Charge transfer with six strictly correlated electrons on 11 sites of a simple cubic lattice

A finite lattice model has six electrons, at most one per site. The sites are A (1,0,0), B (0,1,0), C (1,1,0), D (0,0,1), E (1,0,1), F (2,0,1), G (0,1,1), H (1,1,1), J (2,1,1), K (1,0,2), L (1,1,2). The Coulomb pair energy 60/r is rounded to w = 60, 42, 35, 30, 27, 24 at squared distances r² = 1, 2, 3, 4, 5, 6. For 0 ≤ x ≤ 0.8 the mean occupations are ρ = A 0.5, B 0.2 + x, C 0.4, D 0.4, E 0.6, F 1 − x, G 0.3, H 0.5, J 0.7, K 0.8, L 0.6. A plan is a mixture of configurations (lists of occupied sites) with these means, and V(x) is the least mean repulsion of any plan.

The pair energies are
   B  C  D  E  F  G  H  J  K  L
A 42 60 42 60 42 35 42 35 30 27
B    60 42 35 24 60 42 27 24 27
C       35 42 35 42 60 42 27 30
D          60 30 60 42 27 42 35
E             60 42 60 42 60 42
F                27 42 60 42 35
G                   60 30 35 42
H                      60 42 60
J                         35 42
K                            60

Lower bounds. For a potential u on the sites, let c be the least of repulsion minus summed u over the 462 configurations. Averaging over a plan gives V(x) ≥ c + Σ u_i ρ_i(x), a line of slope u_B − u_F. Each u below is optimal at the stated x, and a configuration that attains c is in brackets.
1. At x = 0, u = (49, 0, 41, 32, 123, 74, 28, 103, 61, 69, 61) has c = 588 − 363 = 225 (ABEJKL) and Σuρ = 395.9 − 74x, so V ≥ 620.9 − 74x.
2. At x = 0.8, u = (9.5, 16.5, 26.5, 17, 72, 0, 34.5, 79, 4, 24.5, 28) has c = 570 − 146.5 = 423.5 (ABDFHK) and Σuρ = 157.7 + 16.5x, so V ≥ 581.2 + 16.5x.
3. Lines 1 and 2 cross at x ≈ 0.44, where u = (22, 0, 29, 22, 84, 29, 18, 81, 33, 29, 33) has c = 570 − 183 = 387 (ABDFHK) and Σuρ = 222.8 − 29x, so V ≥ 609.8 − 29x.
4. Lines 1 and 3 cross at x ≈ 0.25, where u = (32, 0, 29, 32, 106, 51, 28, 91, 43, 51, 43) has c = 570 − 257 = 313 (ABDFHK) and Σuρ = 305.6 − 51x, so V ≥ 618.6 − 51x.
5. Lines 2 and 3 cross at x ≈ 0.63, where u = (1, 0, 18, 1, 63, 8, 18, 70, 12, 8, 12) has c = 570 − 88 = 482 (ABDFHK) and Σuρ = 116.3 − 8x, so V ≥ 598.3 − 8x.
6. Lines 3 and 5 cross at x ≈ 0.55, where u = (11, 0, 18, 11, 73, 18, 18, 70, 22, 18, 22) has c = 570 − 128 = 442 (ABDFHK) and Σuρ = 162.3 − 18x, so V ≥ 604.3 − 18x.
7. Lines 2 and 5 cross at x ≈ 0.70, where u = (0, 0, 17, 0.5, 62.5, 7, 18, 69.5, 11, 8, 11.5) has c = 570 − 85 = 485 (ABDFHK) and Σuρ = 112.65 − 7x, so V ≥ 597.65 − 7x.

Upper bounds. At both ends, and wherever the highest line changes, a plan attains it:
x = 0: 0.3 ADFHJK + 0.1 ABFHKL + 0.1 AEFGJL + 0.1 BEFHKL + 0.1 CDEFJL + 0.1 CEFGJK + 0.1 CEFGKL + 0.1 CEFJKL costs 0.3·613 + 0.1·581 + 0.1·621 + 0.1·655 + 0.1·617 + 0.1·621 + 0.1·621 + 0.1·654 = 620.9.
Lines 1 and 4, x = 2.3/23 = 0.1: 0.3 ADFHJK + 0.1 ABEJKL + 0.1 ABFHKL + 0.1 BEFHKL + 0.1 CDEFJL + 0.1 CEFGJK + 0.1 CEFGJL + 0.1 CEFGKL costs 0.3·613 + 0.1·588 + 0.1·581 + 0.1·655 + 0.1·617 + 0.1·621 + 0.1·613 + 0.1·621 = 613.5.
Lines 4 and 3, x = 8.8/22 = 0.4: 0.2 ABDFHK + 0.2 CEGJKL + 0.1 ABEHJK + 0.1 ABEJKL + 0.1 ABFHKL + 0.1 BDFHJK + 0.1 CDEFJL + 0.1 CEFGJL costs 0.2·570 + 0.2·613 + 0.1·636 + 0.1·588 + 0.1·581 + 0.1·581 + 0.1·617 + 0.1·613 = 598.2.
Lines 3 and 6, x = 5.5/11 = 0.5: 0.2 ABDFHK + 0.15 CEFGJL + 0.15 CEGJKL + 0.1 ABDHJK + 0.1 ABEJKL + 0.1 BCEJKL + 0.05 ABEHJK + 0.05 ABFHKL + 0.05 BDEFHL + 0.05 BDFHJK costs 0.2·570 + 0.15·613 + 0.15·613 + 0.1·574 + 0.1·588 + 0.1·595 + 0.05·636 + 0.05·581 + 0.05·636 + 0.05·581 = 595.3.
Lines 6 and 5, x = 6/10 = 0.6: 0.2 ABDFHK + 0.2 BCEJKL + 0.15 CEGJKL + 0.1 ABDHJK + 0.1 ABEGJL + 0.05 ABEHJK + 0.05 ABFHKL + 0.05 BDEFHL + 0.05 BDFHJK + 0.05 CEFGJL costs 0.2·570 + 0.2·595 + 0.15·613 + 0.1·574 + 0.1·588 + 0.05·636 + 0.05·581 + 0.05·636 + 0.05·581 + 0.05·613 = 593.5.
Lines 5 and 7, x = 0.65: 0.2 ABDFHK + 0.2 BCEJKL + 0.15 CEGJKL + 0.1 ABDHJK + 0.1 ABEGJL + 0.05 ABEHJK + 0.05 ABFHKL + 0.05 BCEGJL + 0.05 BDEFHL + 0.05 BDFHJK costs 0.2·570 + 0.2·595 + 0.15·613 + 0.1·574 + 0.1·588 + 0.05·636 + 0.05·581 + 0.05·605 + 0.05·636 + 0.05·581 = 593.1.
Lines 7 and 2, x = 16.45/23.5 = 0.7: 0.25 BCEJKL + 0.2 ABDFHK + 0.15 ABDHJK + 0.1 ABEGJL + 0.1 CEGJKL + 0.05 ABFHKL + 0.05 BCEGJL + 0.05 BDEFHL + 0.05 BEGHJK costs 0.25·595 + 0.2·570 + 0.15·574 + 0.1·588 + 0.1·613 + 0.05·581 + 0.05·605 + 0.05·636 + 0.05·654 = 592.75.
x = 0.8: 0.2 ABDFHK + 0.2 ABDHJK + 0.2 BCEGJL + 0.2 BCEJKL + 0.1 ABEHKL + 0.1 BEGJKL costs 0.2·570 + 0.2·574 + 0.2·605 + 0.2·595 + 0.1·653 + 0.1·603 = 594.4.
Mixing neighbouring plans attains it in between, so V is exact throughout. Its greatest sag below its end-to-end chord is 9.45, and relative to that the largest gap was 91% with 2 lines, 36% with 3, 18% with 4, 5.5% with 5 and 0.51% with 6.

At a kink two potentials are optimal, so their difference stops a combination of counts n from fluctuating:
x | slope | in every optimal plan
0.1 | −74 → −51 | 18n(BDG) + 6n(CH) + n(AE) − 5n(F) = 20, and also n(AEF) = 2
0.4 | −51 → −29 | 5n(BC) − 6n(EFK) = −7
0.5 | −29 → −18 | n(BG) = 1
0.6 | −18 → −8 | n(BCGH) = 2
0.65 | −8 → −7 | 2n(BGK) + n(DEHL) = 6
0.7 | −7 → 16.5 | 47n(FJ) + 14n(ACEH) = 75
For any bias b between −7 and 16.5, V(x) − bx is least at x = 0.7.